Spectral gap of a quantum graph with eleven vertices and 19 wires

The wires are AD, CF, EG, FG of length 1; AE, BC, BJ, CD, CJ, DE, HK, IJ of length 2; AB, AF, AI, BI, FH, FI, GH of length 3. The Hamiltonian is −d²/dx², with ψ continuous and outgoing slopes that add up to zero at each vertex, so λ₁ = 0. Bound the gap λ₂. How far does it fall when a wire is cut at its midpoint?

Bounds are rounded outwards (lower ones down, upper ones up). Percentages and ratios come from the printed bounds.

Cutting HK disconnects the graph, so rearrangement compares it only with an interval of the same length 41 (Nicaise): λ₂ ≥ π²/1681 ≥ 0.00587.

From above, take ψ linear on each wire, with A = −1, B = −3, C = −1, D = −1, E = 1, F = 1, G = 2, H = 8, I = −3, J = −3, K = 10.

wire | ℓ | ∫ψ′² | ∫ψ | ∫ψ²
AB | 3 | 4/3 | −6 | 13
AD | 1 | 0 | −1 | 1
AE | 2 | 2 | 0 | 2/3
AF | 3 | 4/3 | 0 | 1
AI | 3 | 4/3 | −6 | 13
BC | 2 | 2 | −4 | 26/3
BI | 3 | 0 | −9 | 27
BJ | 2 | 0 | −6 | 18
CD | 2 | 0 | −2 | 2
CF | 1 | 4 | 0 | 1/3
CJ | 2 | 2 | −4 | 26/3
DE | 2 | 2 | 0 | 2/3
EG | 1 | 1 | 3/2 | 7/3
FG | 1 | 1 | 3/2 | 7/3
FH | 3 | 49/3 | 27/2 | 73
FI | 3 | 16/3 | −3 | 7
GH | 3 | 12 | 15 | 84
HK | 2 | 2 | 18 | 488/3
IJ | 2 | 0 | −6 | 18
all | 41 | 161/3 | 5/2 | 1330/3

With its mean removed, λ₂ ≤ (161/3)/(1330/3 − (5/2)²/41) = 26404/218045 ≤ 0.1211.

On all such functions, ∫ψ′² − 0.117∫ψ² has the diagonal (2.032, 1.277, 2.227, 1.805, 1.805, 2.571, 2.138, 0.8547, 1.071, 1.266, 0.422) and the off-diagonals −1.0195 for ℓ = 1, −0.539 for ℓ = 2 and −0.3918 for ℓ = 3. Of its pivots 2.03, 1.20, 1.99, 1.06, 0.986, 1.33, −0.841, 1.62, 1.79, 1.30, 0.0082, one is negative, so these functions' gap exceeds 0.117. The rest of a general ψ vanishes at the vertices, adds its energy without a cross term, and costs at least π²/9. By Cauchy–Schwarz, 1/λ₂ ≤ 1/0.117 + 9/π², so λ₂ ≥ 0.1057. Dividing the wires into equal elements, the same two arguments give:

length | nodes | lower | upper | width/upper | time
1 | 33 | 0.1118 | 0.1132 | 1.2% | 8 ms
1/2 | 74 | 0.11206 | 0.11239 | 0.29% | 7 ms
1/4 | 156 | 0.112111 | 0.112192 | 0.072% | 30 ms
1/8 | 320 | 0.112122 | 0.112143 | 0.019% | 0.1 s

On a wire of length ℓ, a solution of energy k² is fixed by its end values, which allows an exact count. The number of levels below k² is Σ⌊kℓ/π⌋ plus the number of negative Gaussian pivots of the vertex matrix with diagonal Σ cot kℓ and off-diagonals −1/sin kℓ.

Here every kℓ is below π, so only the pivots count.

k | pivots, A to K | count
0.33485 | 6.04, 3.57, 5.94, 3.17, 2.94, 3.90, −2.71, 4.76, 5.27, 3.83, 2.0×10⁻⁵ | 1
0.33486 | 6.04, 3.56, 5.93, 3.17, 2.94, 3.90, −2.71, 4.76, 5.27, 3.83, −7.9×10⁻⁵ | 2

The count alone gives 0.1121245 ≤ λ₂ ≤ 0.1121313, and its lower bound is 19 times the first one.

A cut only removes a constraint, so it cannot raise λ₂. The same count is repeated for each wire that lies on a loop.

cut | trial ψ at its vertices | new λ₂ ≥ | new λ₂ ≤ | change of midpoint
FH | 1, 8 | 0.060067 | 0.060068 | −46%
GH | 2, 8 | 0.067996 | 0.067997 | −39%
FI | 1, −3 | 0.093253 | 0.093254 | −17%
AB | −1, −3 | 0.10581 | 0.10582 | −5.6%
AE | −1, 1 | 0.10474 | 0.10475 | −6.6%
AF | −1, 1 | 0.10578 | 0.10579 | −5.7%
AI | −1, −3 | 0.10720 | 0.10721 | −4.4%
BC | −3, −1 | 0.10429 | 0.10430 | −7.0%
CF | −1, 1 | 0.083312 | 0.083313 | −26%
CJ | −1, −3 | 0.10362 | 0.10363 | −7.6%
DE | −1, 1 | 0.10694 | 0.10695 | −4.6%
EG | 1, 2 | 0.087989 | 0.087990 | −22%
FG | 1, 2 | 0.10026 | 0.10027 | −11%
AD | −1, −1 | 0.11115 | 0.11116 | −0.87%
BI | −3, −3 | 0.11198 | 0.11199 | −0.13%
BJ | −3, −3 | 0.11211 | 0.11212 | −0.01%
CD | −1, −1 | 0.11172 | 0.11173 | −0.36%
IJ | −3, −3 | 0.11193 | 0.11194 | −0.17%

Among these, the largest fall is 46%, for FH.